Temple's inequality for the transverse-field Ising model on the complete bipartite graph of 2 + 4 sites

The bonds ⟨ij⟩ are 1–3, 1–4, 1–5, 1–6, 2–3, 2–4, 2–5, 2–6. With Pauli matrices, H = Σ J ZᵢZⱼ − Σ h Xᵢ. Enclose the lowest eigenvalue E₀ for
  (a) J = 2; h = 3
  (b) J = 1; h = 2

Bounds on energies and overlaps are rounded outwards (lower ones down, upper ones up). Percentages come from the rounded numbers as printed.

(a) No off-diagonal element is positive, so by Perron–Frobenius some ground state is nonnegative and has every symmetry. Up to the site permutations (3 4 5 6), (1 2) and (3 4), and flipping all spins, the amplitudes (with their weights) are ψ₁ on ↑↑↑↑↑↑ (2), ψ₂ on ↓↑↑↑↑↑ (4), ψ₃ on ↑↑↓↑↑↑ (8), ψ₄ on ↓↓↑↑↑↑ (2), ψ₅ on ↓↑↓↑↑↑ (16), ψ₆ on ↑↑↓↓↑↑ (12), ψ₇ on ↓↓↓↑↑↑ (8), ψ₈ on ↓↑↓↓↑↑ (12). The weight w counts the configurations that share an amplitude. H is symmetric for the squared norm Σ wψ², and ⟨H⟩ = Σ wψ(Hψ)/Σ wψ². On the amplitudes, H acts as
  (Hψ)₁ = 16ψ₁ − 6ψ₂ − 12ψ₃
  (Hψ)₂ = −3ψ₁ − 3ψ₄ − 12ψ₅
  (Hψ)₃ = −3ψ₁ + 8ψ₃ − 6ψ₅ − 9ψ₆
  (Hψ)₄ = −6ψ₂ − 16ψ₄ − 12ψ₇
  (Hψ)₅ = −3ψ₂ − 3ψ₃ − 3ψ₇ − 9ψ₈
  (Hψ)₆ = −6ψ₃ − 6ψ₇ − 6ψ₈
  (Hψ)₇ = −3ψ₄ − 6ψ₅ − 9ψ₆ − 8ψ₇
  (Hψ)₈ = −12ψ₅ − 6ψ₆

Delete row and column 7. What is left maps (1, 2, 1, 5, 1, 1, 1) to (−8, −30, −10, −92, −18, −12, −18), so none of its levels is below the smallest entry-by-entry ratio of the second vector to the first (Barta). By interlacing, the second level of these equations is at least β = −92/5. Then ⟨(H − E₀)(H − β)⟩ ≥ 0 gives E₀ ≥ ⟨H⟩ − σ²/(β − ⟨H⟩), for a state of variance σ² with ⟨H⟩ < β (Temple), while E₀ ≤ ⟨H⟩.

ψ = (0, 1, 0, 4, 1, 1, 2, 0) has Hψ = (−6, −24, −15, −94, −9, −12, −43, −18), and
  ⟨ψ|ψ⟩ = 4 + 32 + 16 + 12 + 32 = 96
  ⟨ψ|Hψ⟩ = −96 − 752 − 144 − 144 − 688 = −1824
  ⟨Hψ|Hψ⟩ = 72 + 2304 + 1800 + 17672 + 1296 + 1728 + 14792 + 3888 = 43552
So ⟨H⟩ = −1824/96 = −19 and σ² = 43552/96 − (1824/96)² ≈ 92.6667. In terms of the three sums, Temple's bound is (β⟨ψ|Hψ⟩ − ⟨Hψ|Hψ⟩)/(β⟨ψ|ψ⟩ − ⟨ψ|Hψ⟩), so E₀ ≥ [−(92/5)·(−1824) − 43552]/[−(92/5)·96 + 1824] = −1561/9 ≥ −173.4445.

ψ = (1, 3, 1, 13, 2, 2, 5, 2) has Hψ = (−14, −66, −25, −286, −45, −48, −109, −36), and
  ⟨ψ|ψ⟩ = 2 + 36 + 8 + 338 + 64 + 48 + 200 + 48 = 744
  ⟨ψ|Hψ⟩ = −28 − 792 − 200 − 7436 − 1440 − 1152 − 4360 − 864 = −16272
  ⟨Hψ|Hψ⟩ = 392 + 17424 + 5000 + 163592 + 32400 + 27648 + 95048 + 15552 = 357056
So ⟨H⟩ = −16272/744 = −678/31 ≤ −21.8709 and σ² = 357056/744 − (16272/744)² ≈ 1.5747. Then E₀ ≥ [−(92/5)·(−16272) − 357056]/[−(92/5)·744 + 16272] ≥ −22.3247. This state's squared overlap with the ground state is at least (β − ⟨H⟩)/(β − E₀) (Eckart), and so by the lower bound at least 0.884.

Hence −22.3247 ≤ E₀ ≤ −21.8709, a gap of 7.7% of the trial energy's depth below the best unsymmetrized configuration (at −16). Numerically (uncertified) E₀ ≈ −21.9318, so the lower bound has 87% of the slack.

(b) Now
  (Hψ)₁ = 8ψ₁ − 4ψ₂ − 8ψ₃
  (Hψ)₂ = −2ψ₁ − 2ψ₄ − 8ψ₅
  (Hψ)₃ = −2ψ₁ + 4ψ₃ − 4ψ₅ − 6ψ₆
  (Hψ)₄ = −4ψ₂ − 8ψ₄ − 8ψ₇
  (Hψ)₅ = −2ψ₂ − 2ψ₃ − 2ψ₇ − 6ψ₈
  (Hψ)₆ = −4ψ₃ − 4ψ₇ − 4ψ₈
  (Hψ)₇ = −2ψ₄ − 4ψ₅ − 6ψ₆ − 4ψ₇
  (Hψ)₈ = −8ψ₅ − 4ψ₆

Delete row and column 7. What is left maps (2, 4, 2, 5, 3, 2, 3) to (−16, −38, −20, −56, −30, −20, −32), so β = −56/5.

ψ = (0, 1, 1, 4, 1, 1, 2, 1) has Hψ = (−12, −16, −6, −52, −14, −16, −26, −12), and
  ⟨ψ|ψ⟩ = 4 + 8 + 32 + 16 + 12 + 32 + 12 = 116
  ⟨ψ|Hψ⟩ = −64 − 48 − 416 − 224 − 192 − 416 − 144 = −1504
  ⟨Hψ|Hψ⟩ = 288 + 1024 + 288 + 5408 + 3136 + 3072 + 5408 + 1728 = 20352
So ⟨H⟩ = −1504/116 = −376/29 ≤ −12.9655 and σ² = 20352/116 − (1504/116)² ≈ 7.3436. Then E₀ ≥ [−(56/5)·(−1504) − 20352]/[−(56/5)·116 + 1504] = −137/8 = −17.125.

ψ = (2, 4, 2, 12, 3, 3, 6, 3) has Hψ = (−16, −52, −26, −160, −42, −44, −78, −36), and
  ⟨ψ|ψ⟩ = 8 + 64 + 32 + 288 + 144 + 108 + 288 + 108 = 1040
  ⟨ψ|Hψ⟩ = −64 − 832 − 416 − 3840 − 2016 − 1584 − 3744 − 1296 = −13792
  ⟨Hψ|Hψ⟩ = 512 + 10816 + 5408 + 51200 + 28224 + 23232 + 48672 + 15552 = 183616
So ⟨H⟩ = −13792/1040 = −862/65 ≤ −13.2615 and σ² = 183616/1040 − (13792/1040)² ≈ 0.6854. Then E₀ ≥ [−(56/5)·(−13792) − 183616]/[−(56/5)·1040 + 13792] = −4554/335 ≥ −13.5941. This state's squared overlap with the ground state is at least 0.861.

Hence −13.5941 ≤ E₀ ≤ −13.2615, a gap of 6.3% of the trial energy's depth below the best unsymmetrized configuration (at −8). Numerically E₀ ≈ −13.2949, so the lower bound has 90% of the slack.